The 3dπ level of MgH¹²⁺ at R = 1.5 bohr

An electron in ℝ³ has H = −½Δ − 12/r_A − 1/r_B in atomic units, with A and B fixed 1.5 apart. In ξ = (r_A+r_B)/1.5 and η = (r_B−r_A)/1.5, 3dπ has axial angular momentum m = 1, no node in ξ and one node in η. We enclose the 3dπ eigenvalue E.

Bounds are rounded outwards (lower ones down, upper ones up). Gaps and percentages come from the printed numbers, unless stated otherwise.

At R = 0 the level is the 3d state of charge 13, at −169/18. 2pπ and 3dπ never cross, so at large R they end at −18 (n = 2 on A) and −8 (n = 3 on A), 3dπ with parabolic numbers n₁ = 0, n₂ = 1. The multipole series −8 − 1/R − 3/(8R²) + 1/(16R³) estimates −8.815, without proof.

With E = −(8/9)p², 2r_Ar_B(H−E) splits into
X = −∂(ξ²−1)∂ + 1/(ξ²−1) + p²(ξ²−1) − 19.5ξ on ξ > 1 and Y = −∂(1−η²)∂ + 1/(1−η²) + p²(1−η²) − 16.5η on |η| < 1.
Let α be X's lowest eigenvalue, and β Y's second. Both grow with p, and they cancel at the p of 3dπ. So any p and λ with α ≥ λ ≥ −β prove E ≥ −(8/9)p², and the reverse inequalities prove the reverse.

For a lower bound take p = 3.15 and λ = −11.48, and put ν = 19.5/2p = 65/21 and x = 6.3(ξ−1). Expand in Laguerre functions, f = √x e^(−x/2) Σ cₖLₖ⁽¹⁾(x), whose squared norms go as the binomials C(k+1,1). X is the diagonal 12.6(k+1) − ν(ν−1) − 19.5, plus D†D with D = x d/dx + x/2 − 44/21, minus 3.15/(x+12.6). D†D is a sum of squares that link neighbouring k. The last term is −1/4 plus more squares, since f²x/(x+12.6) is the minimum of (f−d)² + xd²/12.6 over a second series d with coefficients dₖ. Dropping the squares that reach k ≥ 2 can only lower X + 11.48. It leaves a diagonal tail ≥ 23.0 and this form, exact in the proof and rounded here:
−2.155c₀² + 20.89c₁² + (1.595c₀ + 2c₁)² + 0.25(c₀ − d₀)² + 0.5(c₁ − d₁)² + 0.03968(d₀ − d₁)².
Gaussian elimination, here and below on the exact form, gives the pivots 0.290 (d₀), 0.424 (c₀), 0.531 (d₁), 1.26 (c₁). Each negative one counts an eigenvalue under λ, and with no negative pivot, α ≥ −11.48.

On series Σ (2l+1)uₗPₗ⁽¹⁾(η) of associated Legendre functions, Y − 11.48 has the form Σ C(l+1,2)[(2l+1)(l²+l−27.98)uₗ² + 16.5(l+2)(uₗ−uₗ₊₁)² + 9.9225(l+2)(l+3)(uₗ−uₗ₊₂)²/(2l+3)]. Dropping the squares that reach l ≥ 8 leaves a tail ≥ 44.02 and this symmetric 7×7 band matrix:
l | diagonal | to l+1 | to l+2 | pivot
1 | −4.626 | −49.5 | −23.81 | −4.63
2 | 2.85 | −198 | −85.05 | 533
3 | 244.1 | −495 | −198.5 | 361
4 | 1231 | −990 | −378.9 | 562
5 | 3895 | −1733 | −641.1 | 975
6 | 8711 | −2772 | – | 1630
7 | 15182 | – | – | 2506
With one negative pivot, β ≥ 11.48 and E ≥ −(8/9)(3.15)² ≥ −8.82.

For an upper bound keep every square, but set the coefficients with k ≥ 2 or l ≥ 8 to zero, which can only raise α and β. At p = 3.13, λ = −11.5 and ν = 975/313, X + 11.5 gives
−2.318c₀² + 20.40c₁² + (1.615c₀ + 2c₁)² + 2(0.6150c₁)² + 0.25(c₀ − d₀)² + 0.5(c₁ − d₁)² + 0.03994(d₀ − d₁)² + 0.1198d₁²,
which is about −1.0 at (d₀, c₀, d₁, c₁) = (4, 6, 0, −1), so α < −11.5. Y − 11.5 gives Σ C(l+1,2)[(2l+1)(l²+l−28)uₗ² + 16.5(l+2)(uₗ−uₗ₊₁)² + 9.7969(l+2)(l+3)(uₗ−uₗ₊₂)²/(2l+3)]:
l | diagonal | to l+1 | to l+2 | pivot
1 | −4.987 | −49.5 | −23.51 | −4.99
2 | 1.473 | −198 | −83.97 | 493
3 | 240.5 | −495 | −195.9 | 349
4 | 1223 | −990 | −374.1 | 523
5 | 3881 | −1733 | −633.0 | 714
6 | 9688 | −2772 | – | −316
7 | 20775 | – | – | 102796
With 2 negative pivots, β < 11.5 and E < −8.70.

Keeping N Laguerre and L Legendre terms, and tuning p, gives these bounds on E. The spreads are the distances between the two bounds on α, and on β, at the true p.
N | L | α spread | β spread | lower | upper | gap/(−E) | time
0 | 0 | – | – | −52.1 | none | – | 6 ms
2 | 3 | 0.01 | 11 | −18.6 | −7.2 | 130% | 8 ms
2 | 5 | 0.01 | 3 | −10.2 | −8.6 | 18% | 9 ms
2 | 7 | 0.01 | 0.05 | −8.804 | −8.770 | 0.39% | 10 ms
3 | 9 | 1×10⁻⁵ | 0.0002 | −8.77352 | −8.77339 | 0.0015% | 10 ms
3 | 11 | 1×10⁻⁵ | 3×10⁻⁷ | −8.7734036 | −8.7733971 | 7.4×10⁻⁵% | 10 ms
4 | 11 | 1×10⁻⁷ | 3×10⁻⁷ | −8.77339882 | −8.77339857 | 2.8×10⁻⁶% | 7 ms
The first row, with no squares, solves 4p + 9.75/p − 95.0625/p² = 30.25. With long cuts but one whole group of squares omitted, the bound is −22.3 without 16.5(1−η) (154% too low), −17.2 without p²(1−η²) (96% too low), −9.71 without D†D (11% too low) and −8.794 without the differences of the dₖ (0.23% too low). The estimate −8.815 was 0.47% too low.

Uncertified, the eigenfunctions of X and Y for 3dπ have ⟨ξ⟩ = 1.406, ⟨ξ²⟩ = 2.056, ⟨η⟩ = 0.363 and ⟨η²⟩ = 0.286. So ⟨1/r_A⟩ = (4/3)(1.406 + 0.363)/(2.056 − 0.286) = 1.33, ⟨1/r_B⟩ = (4/3)(1.406 − 0.363)/(2.056 − 0.286) = 0.786. Their unrounded values give ⟨−½Δ⟩ = 8.01 and, by the virial theorem, dE/dR = 0.51.

Stretching MgH¹²⁺ in 3dπ, cuts that reach a gap of 0.01% before rounding give:
R | p | N | L | E
0.8 | 1.7 | 3 | 7 | [−9.2386, −9.2383]
1.5 | 3.1 | 3 | 9 | [−8.7736, −8.7733]
2.5 | 5.1 | 3 | 11 | [−8.4518, −8.4515]
4 | 8.1 | 2 | 14 | [−8.2724, −8.2717]
6 | 12 | 2 | 16 | [−8.1772, −8.1766]
12 | 24 | 2 | 22 | [−8.0865, −8.0857]